Three charges in a plane: a moment bootstrap for the energy, and which identities to add

Particles 1 and 2 move in the xy plane with masses 1 and 0.25 and charges −1 and −3, around a fixed particle 3 of charge 4. The distances of 1 and 2 from 3 are a and b, and from each other u. Throughout, ∇² stands for Σ∇ᵢ²/mᵢ and ∇f·∇g for Σ∇ᵢf·∇ᵢg/mᵢ, summed over the moving particles. E is the ground-state energy. In units with ħ = 1, in which the Coulomb energy of unit charges at unit distance is 1,
  H = −∇²/2 + V, with V = −4/a − 12/b + 3/u.
A large variational calculation gives E ≈ −82.4501 (computed), and the continuum starts at −72. The task is to prove a lower bound without a basis set.

The configurations are |a − b| ≤ u ≤ a + b. The cosines of the triangle's angles at 1, 2 and 3 are c₁ = (a² + u² − b²)/(2au), c₂ = (b² + u² − a²)/(2bu) and c = (a² + b² − u²)/(2ab). The lowest state is unique and has no nodes, so it is a function of a, b and u. With Δ = ∇²,
  |∇a|² = 1, |∇b|² = 4, |∇u|² = 5, ∇a·∇b = 0, ∇a·∇u = c₁, ∇b·∇u = 4c₂, Δa = 1/a, Δb = 4/b, Δu = 5/u.

Let ψ be the lowest state, ⟨X⟩ the mean of X with weight |ψ|², and g = ∇ ln ψ. For any function f, ⟨f(H − E)⟩ = 0, which after integrating by parts reads
  ⟨f|g|²/2 + f(V − E) − Δf/4⟩ = 0.
For any vector field Y, integrating by parts gives
  ⟨Y·g + div Y/2⟩ = 0,
where div(h∇v) = ∇h·∇v + hΔv. Here Y and ∇f must stay bounded near the charges, have no jumps, and grow at most like a power, so that no boundary term is left. The bootstrap keeps a few of these identities, forgets that they come from a wave function, and allows any probability distribution of the configuration and of g that satisfies them. The bound is the lowest energy of any allowed distribution. An identity that this distribution already satisfies can't improve it alone. One that it violates may not either, if other distributions tie with it. To prove a bound, add the identities with multipliers, so that f and Y become sums, and κ multiplies the virial theorem, ⟨|g|²/2 − V′/2⟩ = 0, where V′ is the derivative of V with respect to a dilation, which multiplies each term by its degree in length. Completing the square in g gives
  ⟨f(V − E) − κV′/2 − Δf/4 + div Y/2 − |Y|²/(2(f + κ))⟩ ≤ 0, provided that f ≥ 0 and f + κ ≥ 0.
So if the function in these brackets is nowhere negative with E₀ in place of E, then (E − E₀)⟨f⟩ ≥ 0, and E ≥ E₀. “Proved” means that this was verified rigorously for all configurations by Bernstein subdivision. Proved bounds are rounded down, and the gaps and their percentages come from the bounds and E as printed. Limits are for ε → 0⁺, and a vanishing probability can still add to a mean that is large there. The distributions are rounded, so they meet even the kept identities only to within about 3% of their terms.

Each round scans a list of 30 simple identities for single additions, taking each f with its matching Y. It also looks for groups, by adding all the identities up to some degree and, if they gain, dropping the least useful in turn. It sets aside additions that gain too little, are numerically doubtful, or would bring more than 8 new identities or 20 in all. Of the rest it keeps the one with the largest estimate of ln(old gap/new gap)/(n + 1), even if another has a better bound. Here n is the number of identities added, and the gap is to the computed E. Any other additions shown are picked afterwards, and only if their bounds are worse and don't nearly tie. The tests on the distributions also come afterwards, and play no part in the choice.

Start with (1), (2) and (3):
  (1) f = 1: ⟨|g|²⟩/2 − 4⟨1/a⟩ − 12⟨1/b⟩ + 3⟨1/u⟩ − E = 0.
  (2) Y = ∇a: ⟨∇a·g⟩ + ⟨1/a⟩/2 = 0.
  (3) Y = ∇b: ⟨∇b·g⟩ + 2⟨1/b⟩ = 0.
With f = 1 and Y = 8∇a + 6∇b, E ≥ −104 is proved, which leaves a gap of 22 to the computed E.
The allowed distribution with the lowest energy is about this one (computed), which no wave function has:
  probability 1 at a = 0.2, b = 1/ε + 0.2, u = 1/ε (particle 2 far away, in line on the same side of 3), with g = −8∇a − 6∇b
  probability 12ε at a = 0.2 + ε, b = ε, u = 0.2 (particle 2 at 3, in line on the same side of 3), with g = −8∇a − 6∇b
  probability 11ε at a = ε, b = 0.2 + ε, u = 0.2 (particle 1 at 3, in line on the same side of 3), with g = −8∇a − 6∇b

Round 1. Some of the candidate identities, tested on this distribution with E = −104:
  (4) f = u: ⟨u|g|²⟩/2 − 5⟨1/u⟩/4 + 3 − 4⟨u/a⟩ − 12⟨u/b⟩ − E⟨u⟩ = 0.
    Here the left side tends to +∞.
  (5) Y = u∇a: ⟨u∇a·g⟩ + ⟨u/a⟩/2 + ⟨c₁⟩/2 = 0.
    Here the left side tends to −∞.
  (6) Y = u∇b: ⟨u∇b·g⟩ + 2⟨u/b⟩ + 2⟨c₂⟩ = 0.
    Here the left side tends to −∞.
  (7) Y = u∇u: ⟨u∇u·g⟩ + 5 = 0.
    Here the left side tends to −∞.
  (8) f = b: ⟨b|g|²⟩/2 − ⟨1/b⟩ − 12 − 4⟨b/a⟩ + 3⟨b/u⟩ − E⟨b⟩ = 0.
    Here the left side tends to +∞.
  (9) Y = b∇a: ⟨b∇a·g⟩ + ⟨b/a⟩/2 = 0.
    Here the left side tends to −∞.
  (10) f = a: ⟨a|g|²⟩/2 − ⟨1/a⟩/4 − 4 − 12⟨a/b⟩ + 3⟨a/u⟩ − E⟨a⟩ = 0.
    Here the left side is 20.8 − 4.0 − 4.0 − 28.8 + 0 + 20.8 ≈ 4.8.
  (11) Y = a∇b: ⟨a∇b·g⟩ + 2⟨a/b⟩ = 0.
    Here the left side is −4.80 + 4.80 ≈ 0.00.
  (12) The virial theorem, from ⟨[H, G]⟩ = 0 for the generator G of dilations: ⟨|g|²⟩/2 − 2⟨1/a⟩ − 6⟨1/b⟩ + 3⟨1/u⟩/2 = 0.
    Here the left side is 104 − 32 − 72 + 0 ≈ 0.
  (13) Y = b∇b: ⟨b∇b·g⟩ + 4 = 0.
    Here the left side tends to −∞.
Adding identities to those kept so far would give (computed):
  (4), (5), (6), (7), (8), (9), (10) and (11): E ≥ −87.8
  (12): no gain (meaning under about 1% of what is left to gain)
  (8), (9) and (13): no gain
Keep (4), (5), (6), (7), (8), (9), (10) and (11). Leaving one of them out would give, for example (computed):
  (4), (5), (6), (7), (8), (9) and (10) alone: E ≥ −94.8
  (4), (5), (6), (7), (8), (9) and (11) alone: E ≥ −97.3
With f = 1 + 1.45a + 0.26b + 1.34u and Y = (8.74 + 5b + 9u)∇a + (6.18 + 11a + 5.8u)∇b + u∇u, E ≥ −88 is proved, which leaves a gap of 5.5.

Round 2. Some of the candidate identities:
  (14) Y = ∇u: ⟨∇u·g⟩ + 5⟨1/u⟩/2 = 0.
  (15) f = a²: ⟨a²|g|²⟩/2 − 1 − 12⟨a²/b⟩ + 3⟨a²/u⟩ − 4⟨a⟩ − E⟨a²⟩ = 0.
  (16) Y = a²∇b: ⟨a²∇b·g⟩ + 2⟨a²/b⟩ = 0.
Adding identities to those kept so far would give (computed):
  (14): no gain
  (12): E ≥ −87.4
  (12), (15) and (16): E ≥ −85.8
Keep (12), (15) and (16). Leaving one of them out would give, for example (computed):
  (15) and (16) alone: E ≥ −86.3
With f = 1 + 1.53a + 0.13b + 2.3u + 1.66a², Y = (10.02 + 6b + 13.6u)∇a + (6.99 + 14a + 9u + 10a²)∇b + 2.3u∇u and κ = 0.3, E ≥ −85.9 is proved, which leaves a gap of 3.4.
One more round was tried, but did not end in a better proved bound.

With 14 identities, the gap is 16% of the first one, and 33% of the binding energy.